Error bounds on the π population of C3 in the phenylthiyl radical

The phenylthiyl radical, C₆H₅S, is the planar ring C(S)–CH–CH–CH–CH–CH, numbered 1 to 6 in that order, with S7 on C1. The ring atoms lie on a circle in the yz plane, with z pointing from its centre to C1 and numbers increasing from +z towards +y, and outside bonds are radial. Its bonds, and their symmetric copies, are C1–C2 = 1.42, C2–C3 = 1.39, C3–C4 = 1.40, C1–S7 = 1.73 and C–H = 1.09 Å. Ĥ is the Coulomb Hamiltonian of 7 π electrons (50 more are frozen) in 7 orbitals: π₁² π₂² π₃² π₄¹ of Hartree–Fock (ROHF) in cc-pVDZ, and the 3 virtual π combinations closest to the STO-3G space. Its rounded integrals define a finite-basis problem, not the continuum one. Energies are in mEh, with totals counted from E(ROHF) = −627.650 Eh. The spin-averaged Fock levels are π₁ −520 (21% on C1), π₂ −377, π₃ −351, π₄ −177 (87% on S7), π₅ 224 (34% on C4), π₆ 230 and π₇ 447. Percentages are uncertified weights of orbitals on atoms and, below, of vectors in excitations i → a of the ROHF determinant (only the largest are listed).

ψ is the lowest of 404 ²B₁ states (in C₂v), and A is the π population of C3, the number of electrons in its atomic orbital, averaged over its C₂v images. Operators are projected on these states. Atomic orbitals are the valence STO-3G functions, projected on the active orbitals and Löwdin-orthogonalized. Enclose ⟨A⟩ in ψ from the means E, a and standard deviations σ, Δ of Ĥ, A in trial states φ: configuration interaction truncated by excitation rank. A sharp floor under the second level may be used. Bounds are rounded outwards. Widths are taken from the printed bounds; other table entries, intermediate steps and diagnostics use unrounded values.

As an exception, ratios quoted in the text come from the printed numbers. Bounds on sin θ and the margin after ± are rounded up, and the worst-case cos θ down.

The one-electron matrix of A has the rounded eigenvalues 0 (×5), 0.5 (×2). Filling the unrounded ones from either end with 4 up spins and 3 down spins gives A₋ = 0 ≤ A ≤ A₊ = 2. Shell by shell, ROHF gives 2×0.1470 (π₁) + 2×0.1055 (π₂) + 2×0.2537 (π₃) + 0.0006 (π₄) ≈ 1.013. The determinant's Δ² = 2×0.250² (π₃ → π₆) + 2×0.159² (π₁ → π₇) + 2×0.135² (π₂ → π₇) + 2×0.105² (π₁ → π₅) + 2×0.0890² (π₂ → π₅) + … ≈ 0.500², and its σ² = 224² is 16% π₂ π₃ → π₅ π₆, 13% π₁ π₃ → π₆ π₇ and 13% π₃² → π₆². The second ²B₁ level (46% π₂ → π₄), rounded down, is β = 70. A verified Cholesky factorization of Ĥ − β plus a rank-one term proves that only ψ lies below it (this step needs the whole matrix, and is not timed below).

Write ψ = φ cos θ + χ sin θ, with χ ⊥ φ. Any admixture of levels above β adds to the spread of φ's energy, so (Temple, Eckart) tan θ ≤ σ/(β − E), which for CISD is 75.34/(70 + 63.5): at worst, sin θ = 0.492 and cos θ = 0.8705. If B ⪰ 0 has mean b in φ, Cauchy–Schwarz gives ⟨B⟩ ≥ ⟨ψ|B|φ⟩²/b ≥ (b cos θ − Δ sin θ)²/b for a positive bracket (Weinhold). Here a = 1.004 and Δ = 0.4405. For B = A the bracket is 1.004×0.8705 − 0.4405×0.492 = 0.657, so ⟨A⟩ ≥ 0.657²/1.004 ≈ 0.4. For B = 2 − A the bracket is 0.996×0.8705 − 0.4405×0.492 = 0.650, so ⟨A⟩ ≤ 2 − 0.650²/0.996 ≈ 1.58. Without Δ, the bound a ± (A₊ − A₋) sin θ = 1.004 ± 0.984 is 1.7 times as wide.

The same steps for each trial state, with the milliseconds taken to find it, give:
φ | dimension | ms | E | σ | a | Δ | sin θ ≤ | lower | upper
ROHF | 1 | <0.1 | 0.0 | 224 | 1.013 | 0.500 | 0.955 | A₋ | A₊
CIS | 15 | 0.2 | −3.8 | 222 | 1.012 | 0.499 | 0.949 | A₋ | A₊
CISD | 89 | 0.7 | −63.5 | 75.3 | 1.004 | 0.440 | 0.492 | 0.43 | 1.58
CISDT | 239 | 3 | −65.2 | 63.4 | 1.004 | 0.438 | 0.425 | 0.51 | 1.49
CISDTQ | 361 | 6 | −67.9 | 10.2 | 1.003 | 0.432 | 0.0739 | 0.93 | 1.08
CISDTQ5 | 399 | 8 | −67.9 | 7.72 | 1.003 | 0.432 | 0.0559 | 0.95 | 1.06

The width at CISDTQ5 is 11 times 0.00974, the distance from ROHF's 1.01313 to the uncertified true 1.00339.

Diagonalization (uncertified) gives E₀ = −67.91 and ⟨A⟩ = 1.0034, and locates the slack. For some of the trial states, the table compares the bound on sin θ that an exact E₀ would allow with the true value, and then shows what the error χ is made of and how much it changes ⟨A⟩:
φ | E − E₀ | Eckart's √((E − E₀)/(β − E₀)) | true sin θ | χ | unsigned cosine of χ and (A − a)φ | linear term, sin 2θ ⟨χ, Aφ⟩ | ⟨A⟩ − a
CISD | 4.4 | 0.18 | 0.067 | 43% quadruples | 0.015 | −0.00089 | −0.00087
CISDT | 2.7 | 0.15 | 0.046 | 89% quadruples | 0.0029 | −0.00012 | −0.00015
CISDTQ | 0.046 | 0.019 | 0.0046 | 53% 5-fold excitations | 0.0020 | −8.0×10⁻⁶ | −7.9×10⁻⁶
CISDTQ5 | 0.024 | 0.014 | 0.0031 | 98% 6-fold excitations | 0.00031 | 8.2×10⁻⁷ | 6.4×10⁻⁷

At CISDT, the bound on sin θ is 9.2 times the truth: it allows for an error only 138 above E₀, while the root-mean-square excitation is 1370. For CISDT, (A − a)φ is 93% singles and χ mainly quadruples, and taking the two as parallel overstates the linear term 340-fold.

With CISDTQ5's sin θ ≤ 0.0559, the same quantity at some other places (* averaged over equivalent places) is bounded too:
place | range | ROHF | a | Δ | lower | upper
C1 | [0, 2] | 1.06 | 1.04 | 0.618 | 0.96 | 1.11
C2* | [0, 2] | 0.95 | 0.96 | 0.427 | 0.91 | 1.02
C4 | [0, 2] | 0.95 | 0.96 | 0.599 | 0.89 | 1.04
S7 | [0, 2] | 1.07 | 1.070 | 0.341 | 1.028 | 1.111